Barta bounds for the 2pσ level of Be³⁺ beside an antiproton at R = 4

An electron in ℝ³ has H = −½Δ − 4/r_A + 1/r_B in atomic units, with A and B fixed 4 apart. With ξ = (r_A+r_B)/4 and η = (r_B−r_A)/4, 2pσ is f(ξ)g(η), where f has no node and g has one node. We enclose its energy E without any integral.

Bounds are rounded outwards (lower ones down, upper ones up). Gaps come from the printed bounds.

For E = −(1/8)p², 2r_Ar_B(H−E) acts on fg as the sum of
X = −(ξ²−1)∂² − 2ξ∂ + p²(ξ²−1) − 12ξ and Y = −(1−η²)∂² + 2η∂ + p²(1−η²) − 20η.
X's lowest eigenvalue α and Y's second β grow with p and cancel at 2pσ, so α + β ≥ 0 at some p proves E ≥ −(1/8)p². Barta's inequality, applied between the nodes, keeps them within the ranges of Xf/f and Yg/g for trial functions with the right numbers of nodes. These ratios have poles unless Xf and Yg vanish at the nodes.

From below, take p = 3.692, t = (ξ−1)/(ξ+1) in [0,1), and f = (ξ+1)^(0.626) e^(−3.692ξ)h(t). Then Xf/f has the term (7.384×1.626 − 12)ξ ≥ 0.006384, and the rest is −5.2484 − 0.3919t − [t(1−t)²h″ + (1 − 15.516t − 0.252t²)h′]/h. Put h = exp(∫v dt) with v = 0.025. That makes the rest
−5.2734 − 0.0046t + 0.0076t² − 0.0006t³,
whose turning and end values are −5.2734 at t = 0, −5.2741 at 0.32 and −5.2711 at 1. Adding the ξ term's 0.006384, α ≥ −5.268.
Put g = (η−0.884)exp(∫v dη) with v = ℓ + (η−0.884)(−0.265 + 0.111η), where ℓ ≈ 4.0450 has the least degree that makes Yg vanish at 0.884. Then Yg/g = 13.6309 − 20η − 13.6309η² − (1−η²)(17.9485 − 2.8858η + 1.0818η² − 0.0806η³ + 0.0123η⁴) + 2η(4.2792 − 0.3631η + 0.111η²) − (−9.6815 − 7.8679η + 0.53η² − 0.222η³), the last bracket coming from differentiating the factor (η−0.884). That is
5.3638 − 0.6879η + 1.9796η² − 2.3612η³ + 1.0695η⁴ − 0.0806η⁵ + 0.0123η⁶,
whose turning and end values are 11.5549 at η = −1, 5.2799 at 0.34, 5.2871 at 0.67, 5.2863 at 0.82 and 5.2956 at 1. So β ≥ 5.279, α + β ≥ 0.011, and E ≥ −(1/8)(3.692)² ≥ −1.7039. Here and below, coefficients are shown rounded, but each step and value uses the exact ones.

From above, take p = 3.64, and f = (ξ+1)^(0.648) e^(−3.64ξ)h(t). Then Xf/f has the term (7.28×1.648 − 12)ξ ≤ −0.00256, and the rest is −5.365 − 0.420t − [t(1−t)²h″ + (1 − 15.264t − 0.296t²)h′]/h. Put h = exp(∫v dt) with v = 0.027. That makes the rest
−5.392 − 0.009t + 0.009t² − 0.0007t³,
whose turning and end values are −5.392 at t = 0, −5.394 at 0.48 and −5.392 at 1. Adding the ξ term's −0.00256, α ≤ −5.39.
Put g = (η−0.884)exp(∫v dη) with v = ℓ + (η−0.884)(−0.942 + 1.087η), where ℓ ≈ 4.045 has the least degree that makes Yg vanish at 0.884. Then Yg/g = 13.250 − 20η − 13.250η² − (1−η²)(21.889 − 16.390η + 14.225η² − 4.137η³ + 1.182η⁴) + 2η(4.878 − 1.903η + 1.087η²) − (−11.035 − 5.916η + 1.884η² − 2.174η³)
= 2.396 + 12.061η − 11.276η² − 7.905η³ + 13.044η⁴ − 4.137η⁵ + 1.182η⁶,
whose turning and end values are 5.326 at η = −1, −5.162 at −0.63, 5.327 at 0.52, 5.065 at 0.84 and 5.365 at 1. So β ≤ 5.37, α + β ≤ −0.02, and E ≤ −(1/8)(3.64)² ≤ −1.656.

At p = 3.692, α's floor −5.268 becomes −5.64 without the coefficient 0.025. At p = 3.692, β's floor 5.279 becomes −2.53 with the node 0.884 at 0.834, −28.38 with the node 0.884 at 0.934, 5.01 without the coefficient −0.265 and 5.16 without the coefficient 0.111. Without (ξ+1)^(0.626), Xf/f would fall like −4.616ξ and give no bound.

Tuning p, the nodes and the polynomials in the two exponents, of the listed degrees in t and η, gives these bounds on E. It starts from a fit to the finite-difference results below. The slack is how far the floors lie under α and β at the true p.
degrees | lower | upper | gap/(−E) | slack under α, β | time
0, 1 | −1.78 | −0.36 | 84% | 0.4, 0.2 | 50 ms
0, 2 | −1.76 | −1.44 | 19% | 0.4, 0.03 | 60 ms
1, 3 | −1.702 | −1.664 | 2.2% | 2×10⁻⁵, 0.009 | 90 ms
1, 4 | −1.7005 | −1.6918 | 0.51% | 2×10⁻⁵, 0.002 | 80 ms
2, 5 | −1.7003 | −1.6984 | 0.11% | <10⁻⁶, 0.0008 | 0.2 s
3, 7 | −1.70018 | −1.69999 | 0.011% | <10⁻⁶, 0.0001 | 0.2 s
4, 9 | −1.700155 | −1.700113 | 0.0025% | <10⁻⁶, 4×10⁻⁵ | 0.3 s

Finite differences, uncertified, give E ≈ −1.70015 and α = −β ≈ −5.276, with g vanishing at η ≈ 0.884.